Order of two Bloch levels at Γ in a simple cubic lattice with space group Pn3̄n

A particle in the infinite continuum has H = −∇² + V, with

V = −0.4 C₁ + 0.3 C₂ − 0.2 C₃
C₁ = cos(x + y) − cos(x − y) + cyclic
C₂ = cos(2x + 2y) + cos(2x − 2y) + cyclic
C₃ = sin 4x sin 2y cos z − sin 4x cos y sin 2z + cyclic

Lengths are in units of a/2π and energies of (2πħ/a)²/2m, for a cube of side a. Reciprocal vectors G = (h, j, l) have integer entries, and |G|² = h² + j² + l².

At Bloch vector k = (0, 0, 0), sector A is odd under (x, y, z) → (−y, −x, z + π), (−z, y + π, −x) and (−x, y + π, z + π). Sector B is even under (−x, y + π, z + π), and odd under (x + π, z + π, y + π) and (x + π, y + π, −z). Bound their lowest levels, E_A and E_B, and Δ = E_B − E_A. “+ cyclic” adds the two images, under x → y → z → x, of all the terms before it in its sum.

Bounds are rounded outwards (lower ones down, upper ones up), and each term in a sum's upper bound is rounded up. Percentages and bounds on Δ come from the printed numbers.

Term by term V ≥ −(0.4×6 + 0.3×6 + 0.2×6) = −5.4, and subdividing the cell proves V ≥ v = −1.41.

Sector A has symmetrized waves of kinetic energy 1, 3, 5, …, of which eight are needed.

function | kinetic energy t | mean square
f₁ = sin x + sin y + sin z | 1 | 3/2
f₂ = sin x sin y sin z | 3 | 1/8
f₃ = cos 2x sin y + cos 2x sin z + cyclic | 5 | 3/2
f₄ = cos 2x cos 2y sin z + cyclic | 9 | 3/8
f₅ = sin 3x cos 2y + sin 3x cos 2z + cyclic | 13 | 3/2
f₆ = cos 3x sin 2y cos z − cos 3x cos y sin 2z + cyclic | 14 | 3/4
f₇ = sin 4x cos 3y cos z − sin 4x cos y cos 3z + cyclic | 26 | 3/4
f₈ = cos 5x sin 2y cos z − cos 5x cos y sin 2z + cyclic | 30 | 3/4

C₁f₁ = −2 f₁ − 6 f₂ + f₃
C₂f₁ = −f₃ + 2 f₄ + f₅
C₃f₁ = (1/2) f₆ − (1/2) f₇ − (1/2) f₈
Vf₁ = 0.8 f₁ + 2.4 f₂ − 0.7 f₃ + 0.6 f₄ + 0.3 f₅ − 0.1 f₆ + 0.1 f₇ + 0.1 f₈

So f₁ has energy θ = 1 + 0.8 = 1.8, and squared couplings (after normalization) w₂ = 2.4²/12 = 0.48, w₃ = 0.7² = 0.49, w₄ = 0.6²/4 = 0.09, w₅ = 0.3² = 0.09, w₆ = 0.1²/2 = 0.005, w₇ = 0.1²/2 = 0.005 and w₈ = 0.1²/2 = 0.005. Orthogonal to f₁, H ≥ t + v ≥ 3 − 1.41 = 1.59. By the Schur complement, any E below 1.59 with Σ w/(t + v − E) ≤ θ − E is a lower bound. At E = 0.89 the sum is 0.48/0.7 + 0.49/2.7 + 0.09/6.7 + 0.09/10.7 + 0.005/11.7 + 0.005/23.7 + 0.005/27.7 ≤ 0.686 + 0.182 + 0.014 + 0.009 + 0.001 + 0.001 + 0.001 = 0.894, and θ − E = 0.91, so E_A ≥ 0.89. Temple's inequality gives nothing from f₁, since 1.59, the bound on the sector's second level, doesn't exceed θ. V averages 0.45 in f₂, so f₁ + u f₂ has energy (1.8 + 0.4 u + 0.2875 u²)/(1 + (1/12) u²), and u = −1.3 gives E_A ≤ 1.55.

Sector B starts at t = 1, 3, 5, …, of which twelve are needed.

function | t | mean square
g₁ = cos x | 1 | 1/2
g₂ = cos x sin y sin z | 3 | 1/8
g₃ = sin 2x sin y + sin 2x sin z | 5 | 1/2
g₄ = cos x cos 2y + cos x cos 2z | 5 | 1/2
g₅ = cos x cos 2y cos 2z | 9 | 1/8
g₆ = cos 3x cos 2y + cos 3x cos 2z | 13 | 1/2
g₇ = sin 3x sin 2y cos z − sin 3x cos y sin 2z | 14 | 1/4
g₈ = sin x sin 4y cos z − sin x cos y sin 4z | 18 | 1/4
g₉ = sin 4y sin 2z − sin 2y sin 4z | 20 | 1/2
g₁₀ = cos 2x sin 4y sin 2z − cos 2x sin 2y sin 4z | 24 | 1/4
g₁₁ = sin 3x sin 4y cos z − sin 3x cos y sin 4z | 26 | 1/4
g₁₂ = sin 5x sin 2y cos z − sin 5x cos y sin 2z | 30 | 1/4

C₁g₁ = −2 g₂ − g₃
C₂g₁ = g₄ + 2 g₅ + g₆
C₃g₁ = (1/2) g₇ − (1/2) g₈ + (1/2) g₉ + (1/2) g₁₀ − (1/2) g₁₁ + (1/2) g₁₂
Vg₁ = 0.8 g₂ + 0.4 g₃ + 0.3 g₄ + 0.6 g₅ + 0.3 g₆ − 0.1 g₇ + 0.1 g₈ − 0.1 g₉ − 0.1 g₁₀ + 0.1 g₁₁ − 0.1 g₁₂

Here θ = 1, and w₂ = 0.8²/4 = 0.16, w₃ = 0.4² = 0.16, w₄ = 0.3² = 0.09, w₅ = 0.6²/4 = 0.09, w₆ = 0.3² = 0.09, w₇ = 0.1²/2 = 0.005, w₈ = 0.1²/2 = 0.005, w₉ = 0.1² = 0.01, w₁₀ = 0.1²/2 = 0.005, w₁₁ = 0.1²/2 = 0.005 and w₁₂ = 0.1²/2 = 0.005. E must stay below 3 − 1.41 = 1.59. At E = 0.7 the sum is 0.16/0.89 + 0.25/2.89 + 0.09/6.89 + 0.09/10.89 + 0.005/11.89 + 0.005/15.89 + 0.01/17.89 + 0.005/21.89 + 0.005/23.89 + 0.005/27.89 ≤ 0.180 + 0.087 + 0.014 + 0.009 + 0.001 + 0.001 + 0.001 + 0.001 + 0.001 + 0.001 = 0.296, and θ − E = 0.3, so E_B ≥ 0.7. Temple's inequality, with variance Σw = 0.625, gives 1 − 0.625/0.59 ≥ −0.06. V averages −0.15 in g₂, so g₁ + u g₂ has energy (1 + 0.4 u + 0.7125 u²)/(1 + 0.25 u²), and u = −0.41 gives E_B ≤ 0.92.

So far −0.85 ≤ Δ ≤ 0.03, which leaves the order open. Now let P project on a sector's n functions of least kinetic energy, listed above or not. Ritz's upper bound ignores the rest. Schur's lower bound keeps the couplings to them, but lowers V to −1.41 among them. Aronszajn's lowers W = V + 1.41 ≥ 0 to WP(PWP)⁻¹PW, and also bounds the second level, which Temple's inequality needs.

sector | n | Ritz (upper) | Schur | Aronszajn | Temple | (upper − best lower)/splitting | time
A | 1 | 1.80 | 0.89 | 1.05 | −0.91 | 116% | 5 ms
A | 3 | 1.504 | 1.487 | 1.487 | 1.419 | 2.6% | 3 ms
A | 7 | 1.4920 | 1.4899 | 1.4899 | 1.4743 | 0.33% | 5 ms
A | 17 | 1.49045 | 1.49012 | 1.49012 | 1.48565 | 0.051% | 6 ms
A | 38 | 1.49013437 | 1.49013416 | 1.49013416 | 1.49012806 | 3.3×10⁻⁵% | 9 ms
B | 1 | 1.00 | 0.70 | 0.75 | 0.24 | 39% | 5 ms
B | 4 | 0.862 | 0.843 | 0.843 | 0.766 | 2.9% | 6 ms
B | 9 | 0.8549 | 0.8446 | 0.8448 | 0.7900 | 1.6% | 7 ms
B | 20 | 0.8475 | 0.8455 | 0.8455 | 0.8286 | 0.31% | 11 ms
B | 44 | 0.84589 | 0.84567 | 0.84567 | 0.84278 | 0.034% | 30 ms
B | 97 | 0.84567971 | 0.84567932 | 0.84567932 | 0.84566883 | 6.1×10⁻⁵% | 41 ms

Hence −0.64445505 ≤ Δ ≤ −0.64445445, and B is lower. Among all the levels at this k (uncertified), E_A is band 10 and E_B is shared by bands 4 to 6.

First-order perturbation theory gives Δ = −0.8. Second order gives 1.8 − 0.48/2 − 0.49/4 − 0.09/8 − 0.09/12 − 0.005/13 − 0.005/25 − 0.005/29 ≈ 1.41799 for A, which is provably too low, by about 11% of |Δ|. For B it gives 1 − 0.16/2 − 0.25/4 − 0.09/8 − 0.09/12 − 0.005/13 − 0.005/17 − 0.01/19 − 0.005/23 − 0.005/25 − 0.005/29 ≈ 0.83696, which is provably too low, by about 1.4% of |Δ|.

Against E_B ≈ 0.84568, at n = 9 the Ritz value, 0.85485, is 0.00917 too high and the Schur bound, 0.84466, is 0.00102 too low. The omitted part of the state has mean kinetic energy 14 and mean potential −0.2 (uncertified), where the bound assumes −1.41. Giving every omitted function the least of their kinetic energies, 11, makes the Schur bound 0.84058, which multiplies its error by 5.0. Using the floor −5.4 instead makes the Schur bound 0.83907, which multiplies its error by 6.5.